Stability against breakup of t K⁺ p̄ μ⁻

Four point charges move in continuous three-dimensional space, with H = Σ pᵢ²/2mᵢ + Σᵢ<ⱼ qᵢqⱼ/rᵢⱼ and ħ = 1. Particles 1 to 4 are t, p̄, K⁺, μ⁻, with charges +1, −1, +1, −1 and masses 26.58, 8.88, 4.672, 1 in muon masses, so that energies are in muonic hartree. Only Coulomb forces act, and nothing decays. E is the bottom of the spectrum, at zero total momentum. Labels such as 12 name groups of particles. Is there a bound state, and by how much?

All bounds are rounded outwards (lower ones down, upper ones up). Percentages come from the printed numbers and, except the first trial function's, are rounded down.

By the HVZ theorem the continuum starts at the lowest breakup into two fragments. A trial energy proves binding only against lower bounds on those. A fragment with no attraction counts as 0, and a pair with attraction −g/r and ν = 1/mᵢ + 1/mⱼ has −g²/(2ν). Triples are bounded below by a verified local energy (Barta) or by their pairs. Upper bounds come from Gaussians or from their own breakups. Rounded outwards:
12 (t p̄): g = 1, ν = 1/26.58 + 1/8.88, energy [−3.328122, −3.328121]
14 (t μ⁻): g = 1, ν = 1/26.58 + 1, energy [−0.481871, −0.481870]
23 (p̄ K⁺): g = 1, ν = 1/8.88 + 1/4.672, energy [−1.530673, −1.530672]
34 (K⁺ μ⁻): g = 1, ν = 1/4.672 + 1, energy [−0.411848, −0.411847]
123 (t p̄ K⁺): [−3.333600, −3.328121], not shown to be below its pair 12
124 (t p̄ μ⁻): [−3.334560, −3.328121], not shown to be below its pair 12
134 (t K⁺ μ⁻): [−0.500580, −0.498187], at least 3.3% below its pair 14
234 (p̄ K⁺ μ⁻): [−1.533640, −1.530672], not shown to be below its pair 23

The breakups are:
fragments | their charges | energy
12 + 34 | 0, 0 | [−3.739970, −3.739968]
124 + 3 | −1, +1 | [−3.334560, −3.328121]
123 + 4 | +1, −1 | [−3.333600, −3.328121]
14 + 23 | 0, 0 | [−2.012544, −2.012542]
234 + 1 | −1, +1 | [−1.533640, −1.530672]
134 + 2 | +1, −1 | [−0.500580, −0.498187]
13 + 24 | +2, −2 | 0
The lowest is 12 + 34.

A first trial function is exp(−Σ aᵢⱼrᵢⱼ²), with a₁₂ = 13, a₁₄ = 0.0026, a₂₃ = 0.018, a₃₄ = 0.19 and the rest zero. Its kinetic energy is (3/2)Σaν ≈ (3/2)(13 × 0.1502 + 0.0026 × 1.038 + 0.018 × 0.3267 + 0.19 × 1.214) ≈ 3.29. Each ⟨1/r⟩ is √(8/(πΩ)), where Ω is the pair's resistance in a network of conductances aᵢⱼ: Ω₁₂ = 0.07691, Ω₁₃ = 48.69, Ω₁₄ = 52.57, Ω₂₃ = 48.63, Ω₂₄ = 52.52, Ω₃₄ = 5.201. The potential energy is −5.754 + 0.2287 − 0.2201 − 0.2288 + 0.2202 − 0.6997 ≈ −6.45. The total, about −3.16, is 16% short of −3.739970.

Sums of such Gaussians, with every aᵢⱼ locally optimized as a random search adds terms, under a growing cap on their widths, give in ball arithmetic the upper bounds U. Margins are relative, and rounded down.
Gaussians | U | margin below −3.739970 | seconds
1 | −3.1719 | −15.2% | 0.2
3 | −3.6556 | −2.26% | 0.6
8 | −3.7307 | −0.248% | 1.8
20 | −3.739216 | −0.0202% | 3.8
60 | −3.739850 | −0.00321% | 7.3
200 | −3.739917 | −0.00142% | 22

The best U stays 5.1×10⁻⁵ above the fragments' upper bound, with ⟨r₂₄⟩ = 68 in the last trial state. So no binding is found, though these bounds don't exclude it. A separate splitting of H into triples gives E ≥ −3.796, so the binding energy is at most 0.0561.